Closed-form bounds for a C₂₄H₁₆ hydrocarbon with five hexagons in the Hubbard model

The molecule is C₂₄H₁₆, with the SMILES C=C1C=C(C2=CC=CC=C2)C2=CC3=CC=CC4=CC=CC(=C43)C2=C1. Its 24 carbons, numbered in that order, have one π orbital each, and the 28 bonds are 1–2–…–10, 11–12–…–22, 23–24, 2–24, 4–11, 5–10, 11–23, 13–22, 17–22 and 21–23. The Hamiltonian is H = −t Σ hᵢⱼ + U Σ nᵢ↑nᵢ↓, where hᵢⱼ = Σσ (c†ᵢσ cⱼσ + h.c.) hops along a bond. Here t = 1 and U = 2.4, so energies are in units of t.

We bracket E₀, the lowest energy of this finite lattice model with 24 π electrons, from the bond graph and its spectrum. Working figures are rounded, while bounds come from interval arithmetic.

Bounds are rounded outwards (lower ones down, upper ones up), and working figures to the nearest. Gaps and percentages come from the printed bounds, and a percentage after “at least” is rounded down.

The graph is bipartite, with the 12 atoms 1, 3, 5, 7, 9, 11, 13, 15, 17, 19, 21 and 24 on one sublattice and 12 on the other, so by Lieb's theorem the ground state has spin 0. Its adjacency matrix A has no zero eigenvalues, and the eigenvalues are ±x, where y = x² solves y¹² − 28y¹¹ + 337y¹⁰ − … + 36 = 0. So x = 2.55712, 2.26468, 1.99293, 1.75602, 1.62443, 1.42812, 1.08420, 1 (three times), 0.62251 and 0.18908. Dropping the repulsion gives E₀ ≥ −2Σx ≥ −33.039.

At half filling the repulsion equals 1.2Σ(nᵢ − 1)². Shared equally among each atom's bonds, it leaves 28 dimers, whose lowest states are singlets at w/2 − √(w²/4 + 4), with w the mean of 2.4/degree over the two ends.

degrees | bonds | w | energy ≥
1 and 3 | 1 | 8/5 | −1.3541
2 and 2 | 8 | 6/5 | −1.4881
2 and 3 | 12 | 1 | −1.5616
3 and 3 | 7 | 4/5 | −1.6397

These add up to −43.4760, worse than dropping the repulsion. Give each atom all of its repulsion and half of each hop. Its d neighbours act as one orbital with hopping √d/2, so that star's lowest energy is 0.6 − √(0.36 + d). With one of degree 1, 14 of degree 2 and nine of degree 3, E₀ ≥ −0.5662 − 14×0.9363 − 9×1.2331 = −24.7723.

Langer and Mattis's bound splits H − 14.4 by spin, into two copies of Tσ + 0.6Σsᵢ(nᵢσ − ½), where Tσ is one spin's hopping and sᵢ = 2nᵢ,−σ − 1 = ±1 is conserved. With s the diagonal matrix of those signs, each is at least −½tr√(A² + 0.36 − 0.6(As + sA)). Changing sign on one sublattice reverses only the last term, so by concavity it can be dropped:
E₀ ≥ 14.4 − tr√(A² + 0.36) ≈ 14.4 − 2(2.6266 + 2.3428 + 2.0813 + 1.8557 + 1.7317 + 1.5490 + 1.2391 + 3×1.1662 + 0.8646 + 0.6291) = −22.4370, and the certified bound is E₀ ≥ −22.437.

For upper bounds, let the two spins fill the negative levels of −A with opposite staggered potentials ±Δ. At Δ = 0.5, with ω = √(x² + Δ²), each eigenvalue ±x contributes −x²/ω to the hopping energy and Δ/ω to the total staggered moment.

x | eigenvalues | ω | x²/ω | Δ/ω
2.55712 | 2 | 2.60554 | 2.50960 | 0.19190
2.26468 | 2 | 2.31922 | 2.21142 | 0.21559
1.99293 | 2 | 2.05469 | 1.93303 | 0.24335
1.75602 | 2 | 1.82582 | 1.68889 | 0.27385
1.62443 | 2 | 1.69964 | 1.55255 | 0.29418
1.42812 | 2 | 1.51312 | 1.34789 | 0.33044
1.08420 | 2 | 1.19394 | 0.98455 | 0.41878
1.00000 | 6 | 1.11803 | 0.89443 | 0.44722
0.62251 | 2 | 0.79845 | 0.48534 | 0.62621
0.18908 | 2 | 0.53456 | 0.06688 | 0.93535

The hopping energy is −30.92688, and the moment per atom is m = 0.405943. Each atom's double occupancy is (1 − mᵢ²)/4, and uneven moments only lower the total, so this spin-density wave's repulsion is at most 14.4(1 − m²) ≈ 12.02703, and E₀ ≤ −18.899. A self-consistent unrestricted determinant reaches −19.028, with |n↑ − n↓| = 0.77 (1), 0.48 (12), 0.47 (24), 0.45 (3), 0.43 (16), 0.42 (14), 0.40 (18), 0.39 (20), 0.34 (4, 15), 0.33 (19), 0.32 (2), 0.31 (23), 0.30 (6, 10, 11), 0.29 (8), 0.28 (21), 0.27 (7, 9, 13), 0.25 (17) and 0.24 (5, 22) on the atoms in brackets.

The free determinant Φ can also be mixed with Σ(nᵢ↑ − ½)(nᵢ↓ − ½)Φ. Φ's bond orders pᵢⱼ = (sign A)ᵢⱼ run from 0.385 on 4–5 to 0.739 on 3–4. Before rounding, they have Σp⁴ = 4.060 over all pairs and Σp³ = 6.222 over bonds. By Wick's theorem the new state has norm² v = (24 + 2×4.060)/16 = 2.008, and lies (33.038 + 2×6.222)/(4v) = 5.663 above Φ. This two-state mixture has about −18.638 + 2.8315 − √(2.8315² + 5.76v), and gives E₀ ≤ −20.231.

With the two-state mixture, −22.437 ≤ E₀ ≤ −20.231, a gap of 11% of that state's binding energy from separate atoms. A matrix-product state of bond dimension 200 reaches −20.970, so at least 33% of that gap is on the upper side. Redoing the closed-form constructions at other U, with Δ retuned (to 0, the free determinant, for U ≤ 1), gives:

U | E₀ ≥ | ≤ spin-density wave | ≤ two-state mixture | gap to the best of these
0.5 | −30.250 | −30.038 | −30.125 | 0.41%
1 | −27.826 | −27.038 | −27.372 | 1.7%
2 | −23.799 | −21.077 | −22.212 | 7.1%
4 | −18.073 | −12.824 | −12.541 | 41%
8 | −11.748 | −6.833 | 6.111 | 72%
16 | −6.625 | −3.478 | 42.948 | 90%